Charge transfer with three strictly correlated electrons on 9 sites of a face-centred cubic lattice

A finite lattice model has three electrons, at most one per site. With coordinates in units of 1/√2, the sites are A (3,0,0), B (0,0,1), C (2,0,1), D (1,1,1), E (3,1,1), F (2,2,1), G (1,0,2), H (3,0,2), J (2,1,2). The Coulomb pair energy 60/r is rounded to w = 60, 42, 35, 30, 27 at squared distances r² = 1, 2, 3, 4, 5. For 0 ≤ x ≤ 0.7 the mean occupations are ρ = A x, B 0.1, C 0.8 − x, D 0.5, E 0.4, F x, G 0.3, H 0.2, J 0.7 − x. A plan is a mixture of configurations (lists of occupied sites) with these means, and V(x) is the least mean repulsion of any plan.

The pair energies are
   B  C  D  E  F  G  H  J
A 27 60 35 60 35 30 42 35
B    42 60 27 30 60 27 35
C       60 60 42 60 60 60
D          42 60 60 35 60
E             60 35 60 60
F                35 35 60
G                   42 60
H                      60

Lower bounds. For a potential u on the sites, let c be the least of repulsion minus summed u over the 84 configurations. Averaging over a plan gives V(x) ≥ c + Σ u_i ρ_i(x), a line of slope u_A + u_F − u_C − u_J. Each u below is optimal at the stated x, and a configuration that attains c is in brackets.
1. At x = 0, u = (11, 0, 61, 43, 43, 25, 36, 36, 61) has c = 130 − 115 = 15 (ADJ) and Σuρ = 148.2 − 86x, so V ≥ 163.2 − 86x.
2. At x = 0.7, u = (21.5, 0, 45, 39.5, 48, 41, 9.5, 21.5, 39.5) has c = 137 − 109 = 28 (ADE) and Σuρ = 109.75 − 22x, so V ≥ 137.75 − 22x.
3. Lines 1 and 2 cross at x ≈ 0.40, where u = (14, 0, 51, 33, 39, 21, 26, 26, 44) has c = 97 − 58 = 39 (ABJ) and Σuρ = 116.7 − 60x, so V ≥ 155.7 − 60x.
4. Lines 1 and 3 cross at x ≈ 0.29, where u = (11, 0, 58, 40, 43, 25, 33, 33, 58) has c = 130 − 109 = 21 (ADJ) and Σuρ = 140.7 − 80x, so V ≥ 161.7 − 80x.
5. Lines 2 and 3 cross at x ≈ 0.47, where u = (18, 0, 48, 38, 48, 38, 16, 23, 46) has c = 130 − 102 = 28 (ADJ) and Σuρ = 118.2 − 38x, so V ≥ 146.2 − 38x.
6. Lines 3 and 5 cross at x ≈ 0.43, where u = (11, 0, 48, 38, 41, 31, 23, 23, 46) has c = 130 − 95 = 35 (ADJ) and Σuρ = 117.5 − 52x, so V ≥ 152.5 − 52x.
7. Lines 2 and 5 cross at x ≈ 0.53, where u = (23, 0, 48, 41, 48, 41, 11, 23, 41) has c = 137 − 112 = 25 (ACF) and Σuρ = 114.7 − 25x, so V ≥ 139.7 − 25x.

Upper bounds. At both ends, and wherever the highest line changes, a plan attains it:
x = 0: 0.3 CDJ + 0.2 CDH + 0.2 EGJ + 0.1 BCJ + 0.1 CEG + 0.1 CEJ costs 0.3·180 + 0.2·155 + 0.2·155 + 0.1·137 + 0.1·155 + 0.1·180 = 163.2.
Lines 1 and 4, x = 1.5/6 = 0.25: 0.25 ADJ + 0.25 CFG + 0.2 DEH + 0.1 BCJ + 0.1 CEJ + 0.05 CDE + 0.05 CEG costs 0.25·130 + 0.25·137 + 0.2·137 + 0.1·137 + 0.1·180 + 0.05·162 + 0.05·155 = 141.7.
Lines 4 and 3, x = 6/20 = 0.3: 0.3 ADJ + 0.2 CFG + 0.1 BEJ + 0.1 CDE + 0.1 CEG + 0.1 CFH + 0.1 DEH costs 0.3·130 + 0.2·137 + 0.1·122 + 0.1·162 + 0.1·155 + 0.1·137 + 0.1·137 = 137.7.
Lines 3 and 6, x = 3.2/8 = 0.4: 0.2 ADJ + 0.2 AFG + 0.2 CDE + 0.1 BEJ + 0.1 CFG + 0.1 CFH + 0.1 DEH costs 0.2·130 + 0.2·100 + 0.2·162 + 0.1·122 + 0.1·137 + 0.1·137 + 0.1·137 = 131.7.
Lines 6 and 5, x = 6.3/14 = 0.45: 0.25 AFG + 0.2 ADJ + 0.2 CDE + 0.1 CFH + 0.1 DEH + 0.05 BCF + 0.05 BEJ + 0.05 EFG costs 0.25·100 + 0.2·130 + 0.2·162 + 0.1·137 + 0.1·137 + 0.05·114 + 0.05·122 + 0.05·130 = 129.1.
Lines 5 and 7, x = 6.5/13 = 0.5: 0.3 AFG + 0.2 ADJ + 0.2 DEH + 0.1 BCF + 0.1 CDE + 0.1 CEF costs 0.3·100 + 0.2·130 + 0.2·137 + 0.1·114 + 0.1·162 + 0.1·162 = 127.2.
Lines 7 and 2, x = 1.95/3 = 0.65: 0.3 AFG + 0.2 DEH + 0.15 ADE + 0.15 ADF + 0.1 BCF + 0.05 AFJ + 0.05 CEF costs 0.3·100 + 0.2·137 + 0.15·137 + 0.15·130 + 0.1·114 + 0.05·130 + 0.05·162 = 123.45.
x = 0.7: 0.3 AFG + 0.2 ADF + 0.15 ADE + 0.15 DEH + 0.05 AFH + 0.05 BCF + 0.05 BEF + 0.05 CEF costs 0.3·100 + 0.2·130 + 0.15·137 + 0.15·137 + 0.05·112 + 0.05·114 + 0.05·117 + 0.05·162 = 122.35.
Mixing neighbouring plans attains it in between, so V is exact throughout. Its greatest sag below its end-to-end chord is 8.16, and relative to that the largest gap was 35% with 2 lines, 11% with 3 or 4 and 4.5% with 5 or 6.

At a kink two potentials are optimal, so their difference stops a combination of counts n from fluctuating:
x | slope | in every optimal plan
0.25 | −86 → −80 | n(ABEF) = 1
0.3 | −80 → −60 | 10n(A) + 7n(B) + 3n(EF) − 7n(J) = 3, and also n(AEF) = 1
0.4 | −60 → −52 | 13n(F) + 8n(D) + 5n(EJ) + 3n(B) = 13, and also n(BDF) = 1
0.45 | −52 → −38 | n(AEF) − n(G) = 1
0.5 | −38 → −25 | 5n(A) + 3n(DF) − 5n(GJ) = 3, and also n(DF) = 1
0.65 | −25 → −22 | n(BEF) − n(C) = 1
For any bias b between −80 and −60, V(x) − bx is least at x = 0.3.